Bazley's matrices for the lowest S state of two particles of masses 3 and 1 around a charge 3

In the continuum, with a fixed nucleus, in units of 1/3 bohr and 9 hartree,
H = p₁²/6 + p₂²/2 − 1/r₁ − 1/r₂ + 1/(3r₁₂).
Bound E, the bottom of the spectrum with L = 0 and even parity.

Final and intermediate bounds are rounded outwards (lower ones down, upper ones up), with their coefficients rounded in the safe direction. Gaps come from the printed bounds.

1. No repulsion. The lowest S levels Eₖ are −2 (1s1s), −13/8 (1s2s), −14/9 (1s3s) and −49/32 (1s4s), with the continuum at −3/2, so E ≥ −2. The radial functions, before normalizing, are
1s of particle 1: e^(−3r); 1s of particle 2: e^(−r); 2s of particle 2: (2 − r)e^(−r/2); 3s of particle 2: (27 − 18r + 2r²)e^(−r/3).

2. The matrix B of r₁₂. With x < y the two radii, r₁₂'s Legendre series contains (x²/(3y) + y)P₀. Call the radial integrals Dₖ. For example, particle 1's 1s cloud, spherically averaged, lies at a mean distance r + 1/(9r) − (1/(9r) + 1/6)e^(−6r) from a point at radius r.
B₁₁ = D₀ = 205/128
B₁₂ = D₀ ≈ −0.538737
B₂₂ = D₀ ≈ 6.02663
B₁₃ = D₀ ≈ −0.233340
B₂₃ = D₀ ≈ −1.84372
B₃₃ = D₀ ≈ 13.5120

3. Projecting the repulsion. On any span of these states, 1/(3r₁₂) ≥ B⁻¹/3 by Cauchy–Schwarz, while states outside it keep at least the next bare level. With 1s1s alone, B₁₁ ≤ 1.6016 gives E ≥ min(−2 + 1/(3·1.6016), −13/8) = −5381/3003 ≥ −1.7919.
For more states, let M = 3B + diag(1/(Eₖ − e)). By Sylvester's law of inertia, the projected operator has as many levels below e as there are Eₖ < e, less the number of M's negative pivots. Each M below comes from the rounded B, and its pivots have the same signs with the exact B.
With 1s2s added, at e = −1.7872, above one bare level, M ≈ [0.10544, −1.616211; −1.616211, 24.24512] has pivots 0.11, −0.53. So E ≥ −1.7872.
With 1s3s added, at e = −1.7860, above one bare level, M ≈ [0.13179, −1.616211, −0.700020; −1.616211, 24.29107, −5.53116; −0.700020, −5.53116, 44.8754] has pivots 0.13, 4.47, −3.41. So E ≥ −1.7860.
Likewise, at e = −1.5655, above two bare levels, M ≈ [2.50319, −1.616211, −0.700020; −1.616211, 1.27317, −5.53116; −0.700020, −5.53116, 141.0947] has pivots 2.50, 0.23, −15.0, so the second S level is at least −1.5655.

4. A trial state. Couple the orbitals e^(−4r) (s) and e^(−r) (s), which have ⟨p²⟩ = 16 and 1, and ⟨1/r⟩ = 4 and 1.
The first has the potential 1/r − (1/r + 4)e^(−8r), which over the second's radial density 4r²e^(−2r) gives F⁰ = 1 − 0.04 − 0.032 = 0.928.
Multiplying the exponents by t gives ⟨H⟩ ≤ 3.166667t² − 4.690666t, whose minimum at t ≈ 0.7406 proves E ≤ −1.7370.

Result: −1.786 ≤ E ≤ −1.7370. Relative to the trial energy's rise above step 1, 0.263, the gaps are 20.9% (one state), 19.1% (two states) and 18.6% (three states). A large basis gives −1.7401 (uncertified), 0.0459 above the lower bound and 0.0031 below the upper. Removing the outer particle within this sector takes between 2.13 and 2.58 hartrees.